Casimir inequalities for a spin-1 Heisenberg strip with two sites, two hexagons and one octagon per cell

Each cell n ∈ ℤ has spins aₙ and bₙ of length 1 (ħ = 1), and

H = Σₙ [aₙ·bₙ + 2 aₙ·bₙ₊₁ + bₙ·aₙ₊₂].

Bound the ground-state energy per cell, e, in exact rationals by adding angular momenta.

Bounds and percentage ranges are rounded outwards (lower ends down, upper ends up), but a fraction's decimal after ≈ is rounded to the nearest. The gap and percentages come from the printed bounds.

Averaged over n, let x = ⟨aₙ·bₙ⟩, y = ⟨aₙ·bₙ₊₁⟩ and z = ⟨bₙ·aₙ₊₂⟩, so that e = x + 2y + z. A block here is two groups of spins, with one coupling inside each and one between them. The pairs in a group of total length A add up to [A(A + 1) − Σs(s + 1)]/2, and groups of lengths A ≥ B have a scalar product in [−B(A + 1), AB]. A block's lowest level is a linear inequality on the means, and a linear program combines these.

Single bonds give x ≥ −2, y ≥ −2 and z ≥ −2, so e ≥ −2 − 4 − 2 = −8.

Blocks of three spins:
- a₁·(b₁ + b₂) ≥ −1×(2 + 1), so x + y ≥ −3 (the last optimum had −4).
- b₂·(a₁ + a₄) ≥ −1×(2 + 1), so y + z ≥ −3 (was −4).
Then e = (x + y) + (y + z) ≥ −3 − 3 = −6. An optimal point is x = −1, y = −2, z = −1. Such blocks of four, five or six gain nothing in x, y and z alone.

All two-group blocks of up to six among seven consecutive spins (ordered a₁, b₁, a₂, …), with 9 unknowns, stay at −6.

From above, take products of blocks in which two groups at full length are coupled to their least total spin. The projection theorem gives the moments, and a bond between blocks has their product. Periods of 1, 2, 3 and 4 cells were searched.
- Single spins, repeated every cell: point a₁ up and b₁ down. Then x = −1, y = −1 and z = −1, so e ≤ −4.
- Pairs: nothing lower was found.
- Up to five spins, repeated every four cells: couple a₁ + a₂ + a₄ (spin 3) with b₂ to total spin 2, pointing up, so that, for example, ⟨a₁·b₂⟩ = −4/3, ⟨aᶻ₁⟩ = 8/9 and ⟨bᶻ₂⟩ = −2/3; likewise b₁ + b₃ + b₄ with a₃, pointing down. Then x = (−2×64/81 − 2×4/3)/4 = −86/81, y = (−2×4/3 − 2×64/81)/4 = −86/81 and z = (−2×4/3 − 2×64/81)/4 = −86/81, so e ≤ −344/81 ≈ −4.2469.

Numerically, locally translation-invariant density matrices on 7 spins certify e ≥ −5.357 (0.8 s for the best cluster tried), and a matrix-product state of bond dimension 32 certifies e ≤ −5.057 (2 s). The gap between the rational bounds −6 and −344/81 is 1.75, about 35% of |e| ≈ 5.057. By the numerical bounds, the rational lower bound's own error is 36 to 54% of that gap.

The matrix-product state has x = −1.053, y = −1.502 and z = −1.001 (uncertified). Its excess over −6, which includes its own error, is the sum of each inequality's slack times its multiplier:

inequality | slack | multiplier | product
x + y ≥ −3 | 0.445 | 1 | 0.445
y + z ≥ −3 | 0.497 | 1 | 0.497

These products, from the rounded means, add up to 0.942.

With coupling J on the x and z bonds, e = Jx + 2y + Jz. Other blocks then matter too:
- b₂·(a₁ + a₂ + a₄) ≥ −1×(3 + 1), so x + y + z ≥ −4.
- b₁·(a₁ + a₃) ≥ −1×(2 + 1), so x + z ≥ −3.

J | optimal x, y, z | e ≥
0 to 2 | −1, −2, −1 | −4 − 2J
2 to 8 | −1, −1, −2 | −2 − 3J